Pairing of 14 active electrons in levels of a periodic 4×6 tight-binding lattice: quasi-spin bounds

Above five frozen levels, the model keeps four levels at ε = 0, 1, 2, 3 (in model units), with room for 6, 2, 2, 1 time-reversed pairs. Of the 14 electrons, two in level 1 stay unpaired (seniority 2), and their fixed energy 0 is left out. With p_j pairs in level j, and S₊ = Σ S_j₊ creating a pair in any state,
H = 2 p₂ + 4 p₃ + 6 p₄ − G S₊S₋, G = 0.5.
Bound the lowest energy E in this sector.

Bounds are rounded outwards (lower ones down, upper ones up), and the terms that go into them to the safe side. Gaps come from the printed numbers, unless stated otherwise.

Blocking leaves Ω = 4, 2, 2, 1 places for 6 pairs. The levels are quasi-spins 2, 1, 1, 1/2, with S_j₊S_j₋ = p_j(Ω_j − p_j + 1). The Fermi sea p = (4, 2, 0, 0) gives E ≤ 4 − 0.5·(4·1 + 2·1) = 1. The total quasi-spin is ≤ 9/2, so its Casimir gives S₊S₋ ≤ 6·4 = 24 and E ≥ 4 − 0.5·24 = −8. The state φ that attains 24 fills each level to 2/3, and has energy (2/3)·18 − 12 ≤ 0.00.

Schur complement. The state φ draws 6 of 9 places without replacement, so its energy variance is (6·3/8)·[76/9 − (18/9)²] ≤ 10. Orthogonal to φ the quasi-spin is ≤ 7/2, so S₊S₋ ≤ 5·3 and H ≥ 4 − 0.5·15 = −3.5. The lower root of (0 − E)(−3.5 − E) = 10 gives E ≥ −5.37.

Pair vibrations (RPA). Close the lowest two levels, with six pairs and energy 4. Let b = S_j₋/√Ω_j above and S_j₊/√Ω_j below. Then b†b is at most the number of excitations and [b, b†] ≤ 1, so Bogoliubov's sum of squares for true bosons, if stable, still bounds H from below. Give the bosons the coupling 0.17, and bound the other 0.33 of G by the Casimir. The modes solve
4/z + 2/(z − 2) + 2/(4 − z) + 1/(6 − z) = 1/0.17.
At z = 2.813 the left side is at most 1.422 + 2.461 + 1.685 + 0.314 < 1/0.17, so this chemical potential is stable, and the roots below that are ≤ 0.612 and 2.813. Their shifts from the closed levels give the zero-point energy, so E ≥ 4 − (0.612 − 0) − (2.813 − 2) − 0.33·24 ≥ −5.35.

Two-level pieces. Write H as a sum of three pieces, each with one step of the spectrum and a share of G, so that E is at least the sum of their minima. With q pairs above level k, a piece is tridiagonal in q, for two quasi-spins that Perron–Frobenius makes maximal.
k | piece | quasi-spins | q | lowest ≥
1 | 2 q − 0.185 S₊S₋ | 2, 5/2 | 2 to 5 | 1.077
2 | 2 q − 0.245 S₊S₋ | 3, 3/2 | 0 to 3 | −2.888
3 | 2 q − 0.07 S₊S₋ | 4, 1/2 | 0 to 1 | −1.308
Piece 1 has diagonal (1.78, 3.225, 5.41, 8.335) and off-diagonal −0.185·(6, √48, √30). Shifted by −1.077, its pivots are 0.703, 0.395, 0.178, 1.5 > 0.
Piece 2 has diagonal (−1.47, −1.185, 0.08, 2.325) and off-diagonal −0.245·(√18, √40, 6). Shifted by 2.888, its pivots are 1.42, 0.941, 0.417, 0.026 > 0.
Piece 3 has diagonal (−1.26, 0.53) and off-diagonal −0.07·(√18). Shifted by 1.308, its pivots are 0.0480, 0.00050 > 0.
Summing all three, E ≥ −3.12.

Barta. No off-diagonal element of H is positive, so E is at least the least local energy Hψ/ψ of any ψ > 0. With the amplitude Π x_j^p_j on each placement of the 6 pairs, Hψ/ψ = Σ 2ε_j p_j − G[6 + (Σ p_j/x_j)(Σ (Ω_j − p_j) x_j)]. For x = 1, 0.74, 0.42, 0.3, the five lowest of the 14 fillings p and the highest are
(4, 2, 0, 0): 4 − 0.5·(6 + 6.703·1.14) ≥ −2.83
(4, 0, 2, 0): 8 − 0.5·(6 + 8.762·1.78) ≥ −2.80
(3, 0, 2, 1): 14 − 0.5·(6 + 11.096·2.48) ≥ −2.76
(1, 2, 2, 1): 18 − 0.5·(6 + 11.798·3) ≥ −2.70
(2, 1, 2, 1): 16 − 0.5·(6 + 11.447·2.74) ≥ −2.69
(3, 2, 0, 1): 10 − 0.5·(6 + 9.037·1.84) ≥ −1.32
So E ≥ −2.83.

The projected BCS state (S₁₊ + 0.67 S₂₊ + 0.39 S₃₊ + 0.25 S₄₊)⁶|blocked⟩/6! has a squared norm of about 1.09, the t⁶ coefficient of (1 + t)⁴ (1 + 0.4489 t)² (1 + 0.1521 t)² (1 + 0.0625 t). It has ⟨p⟩ ≈ 3.47, 1.46, 0.853, 0.213 and, from unrounded values, Σ 2ε_j⟨p_j⟩ ≤ 7.6171 and ⟨S₊S₋⟩ ≥ 19.7762, so E ≤ 7.6171 − 0.5·19.7762 ≤ −2.271. Barta's least and greatest local energies Hψ/ψ for a converged ψ > 0 (14 components, 20 ms) give −2.283 ≤ E ≤ −2.282, with ⟨p⟩ ≈ 3.48, 1.47, 0.842, 0.210. That upper bound is a gain of 3.282 on the sea, of which this projected state misses 0.34%.

The column G = 0.5 gives the gap from each lower bound above to −2.282, as a share of that gain. The other two use their own gains, and retuned, unrounded bounds.
method | G = 0.125 | G = 0.5 | G = 2 | time
Casimir | 1968% | 174% | 26% | <1 ms
Schur | 2068% | 94% | 1.2% | <1 ms
bosons | 23% | 93% | 17% | 80 ms
two-level pieces | 124% | 26% | 0.98% | 30 ms
Barta | 123% | 17% | 0.58% | 30 ms